Moment hierarchy for the spin-1/2 Heisenberg model on a five-coordinated tetragonal net, J = (−1, 0.6, 0.6)

Spins 1/2 sit on an infinite five-coordinated tetragonal net. Its 3D cell has eight sites (A1 to A8), and A8(−1,0,0) is A8 shifted by (−1,0,0) cells. Each cell's 20 bonds form three symmetry classes:
class 1, J₁ = −1: A1–A2, A3–A5, A4–A6, A7–A8(−1,0,0) (making dimers)
class 2, J₂ = 0.6: A1–A4, A1–A4(1,0,0), A2–A6(0,1,0), A2–A6(1,1,0), A3–A8, A3–A8(0,1,0), A5–A7, A5–A7(0,1,0) (making chains)
class 3, J₃ = 0.6: A1–A3(0,0,−1), A1–A5(1,0,0), A2–A3, A2–A5(0,1,−1), A4–A7(0,1,−1), A4–A8, A6–A7, A6–A8(−1,0,−1) (making chains)
H = Σ J Sᵢ·Sⱼ counts each bond once, with ħ = 1. Bound the ground-state energy per site, e.

Bounds and proved ranges are rounded outwards (lower ends down, upper ends up), and a tiny safety margin can shift even round values. Gaps and percentages come from the printed numbers.

Let c₁, c₂, c₃ be the means of ⟨S·S⟩ over each class. Then e = −0.5 c₁ + 0.6 c₂ + 0.6 c₃. Adding angular momenta shows −c₁ ≥ −1/4 on a bond and 2c₂ + 2c₃ ≥ −3/2 on a four-arm star (A1, A4, A3(0,0,−1), A4(1,0,0), A5(1,0,0)). Multiplying by 0.5 and 0.3 and summing gives e ≥ −0.5750.

Any state bounds e from above. These repeat a unit along the given cell vectors, perhaps with commuting or disjoint gates on top, so that interval arithmetic can evaluate them on the infinite lattice.
optimized unit | repeated by | e ≤
eight unentangled spins | (1,0,0) (0,1,0) (0,0,1) | −0.425 + 10⁻⁶
eight spins with 20 commuting gates exp(−iθSᶻSᶻ), one a bond, in local axes | (1,0,0) (0,1,0) (0,0,1) | −0.4844
one 16-site cluster | (1,0,0) (1,−1,2) (0,1,0) | −0.4649
one 16-site cluster joined by three 4-site and two 2-site gates | (1,0,0) (1,−1,2) (0,1,0) | −0.4838

The matrix ⟨P†Q⟩ over any list of operators is positive semidefinite in every state. A ground state averaged over symmetries keeps its energy, so entries can be equated under translations and 8 point operations, and many vanish or coincide by spin symmetries and time reversal. Optimizing over the remaining entries, or moments, is a semidefinite program, whose dual certificate is verified in interval arithmetic. The list is centred on A1, with 1 included, and reach is the sum of an operator's sites' distances from the centre, in bonds. For example, with A1, A2, A4 as sites 0 to 2, the matrix's real part, summed over components, includes
P \ Q | S₀ | S₁ | S₂ | iS₀×S₁ | iS₀×S₂
S₀ | 3/4 | c₁ | c₂ | −c₁ | −c₂
S₁ | c₁ | 3/4 | ⟨S₁·S₂⟩ | c₁ | 0
S₂ | c₂ | ⟨S₁·S₂⟩ | 3/4 | 0 | c₂
iS₀×S₁ | −c₁ | c₁ | 0 | 3/8 − (1/2)c₁ | (1/2)⟨S₁·S₂⟩
iS₀×S₂ | −c₂ | 0 | c₂ | (1/2)⟨S₁·S₂⟩ | 3/8 − (1/2)c₂

rung | operators added (how many) | moments | e ≥ | relative gap to −0.4844 | uncertified c₁, c₂, c₃ | seconds
1 | Sᵢ to reach 1 (6) | 13 | −1.2751 | 163% | 0.75, −0.75, −0.75 | <0.1
2 | Sᵢ to reach 2 (26) | 84 | −1.2751 | 163% | 0.75, −0.75, −0.75 | <0.1
3 | Sᵢ·Sⱼ on bonds to reach 4 (35) | 304 | −0.6884 | 42% | 0.25, −0.46, −0.48 | <0.1
4 | Sᵢ×Sⱼ on bonds to reach 1 (5) | 304 | −0.5515 | 14% | 0.23, −0.36, −0.36 | <0.1
5 | rank-2 SᵢSⱼ on bonds to reach 1 (5) | 304 | −0.5515 | 14% | 0.23, −0.36, −0.36 | <0.1
6 | products of spins two steps apart to reach 2 (90) | 1291 | −0.5255 | 8.5% | 0.22, −0.35, −0.35 | 0.7
7 | three-spin products to reach 2 (40) | 1291 | −0.5246 | 8.3% | 0.22, −0.35, −0.35 | 1
8 | Sᵢ to reach 3 (73); Sᵢ×Sⱼ on bonds to reach 3 (25); rank-2 SᵢSⱼ on bonds to reach 3 (25); three-spin products to reach 3 (120) | 4471 | −0.5089 | 5.1% | 0.22, −0.33, −0.33 | 28
Rank 2 is the symmetric traceless part of the tensor product, and pairs two steps apart get all three products. Three-spin products live on connected triples, as Sᵢ(Sⱼ·Sₖ) and Sᵢ·(Sⱼ×Sₖ). The levels of a three-arm star require 2c₂ + c₃ ≥ −1.25, but rungs 1, 2 and 3 have −2.25, −2.25 and −1.40. Rung 4 has −1.08.

Starting from rung 7's −0.5246, each group of operators is either dropped or extended by one shell, and the extensions' gains were used to choose rung 8:
operators | e ≥ if dropped | next reach (how many) | moments | e ≥ if extended
Sᵢ | −0.5250 | 3 (73) | 2638 | −0.5133
Sᵢ·Sⱼ on bonds | −0.5247 | 5 (95) | 2836 | −0.5215
Sᵢ×Sⱼ on bonds | −0.5246 | 3 (25) | 2200 | −0.5175
rank-2 SᵢSⱼ on bonds | −0.5246 | 3 (25) | 2200 | −0.5246
products of spins two steps apart | −0.5423 | 3 (150) | 2568 | −0.5231
three-spin products | −0.5255 | 3 (120) | 2200 | −0.5173
Dropping products of spins two steps apart costs most, 0.0177 or 44% of that rung's gap. Of the extensions that were run, that of Sᵢ gains most, 0.0113 or 28% of that rung's gap. Adding Sᵢ·Sⱼ on bonds gained 0.5867 at first, but only 0.0001 of that is lost by dropping them now.

Rung 8 raises the −0.5750 worked out above to −0.5089, with a separate certificate that isn't printed. So −0.5089 ≤ e ≤ −0.4844, which is 0.0594 to 0.0839 below the unentangled state's −0.425. Quantum Monte Carlo on 1152 sites at temperature 1/40 gives an uncertified −0.4925 ± 0.0001, 67% of the way from the lower bound to the upper. Minimizing and maximizing a mean under rung 7 and e ≤ −0.4844 bounds it too.
symmetry-averaged mean | rung 8, uncertified | best trial state | proved range
c₁ | 0.219 | 0.214 | ≥ 0.117
c₂ | −0.333 | −0.315 | −0.442 to −0.200
c₃ | −0.333 | −0.315 | −0.442 to −0.199
S·S on A1–A6(1,0,0) (2 steps) | −0.232 | not run | −0.357 to −0.060
S·S on A1–A8 (2 steps) | 0.220 | not run | ≥ 0.074
S·S on A1–A2(0,−1,0) (3 steps) | 0.224 | not run | ≥ −0.145
S·S on A1–A2(1,0,0) (3 steps) | 0.226 | not run | not run
S·S on A1–A1(0,1,0) (4 steps) | 0.235 | not run | not run

At other values of J₂, rung 7 and a state with commuting gates, its repeating unit and angles chosen afresh for each row, give these bounds, beside the rung's uncertified means:
J₂ | e ≥ | e ≤ | relative gap | c₁ | c₂ | c₃ | S·S on A1–A6(1,0,0)
0 | −0.3719 | −0.3263 | 14% | 0.21 | 0.00 | −0.44 | 0.00
0.2 | −0.4055 | −0.3709 | 9.3% | 0.22 | −0.24 | −0.42 | −0.20
0.4 | −0.4596 | −0.4243 | 8.3% | 0.22 | −0.30 | −0.38 | −0.23
0.8 | −0.5973 | −0.5496 | 8.7% | 0.21 | −0.38 | −0.31 | −0.23
1 | −0.6751 | −0.6185 | 9.2% | 0.21 | −0.40 | −0.29 | −0.23
1.4 | −0.8406 | −0.7636 | 10% | 0.19 | −0.43 | −0.25 | −0.21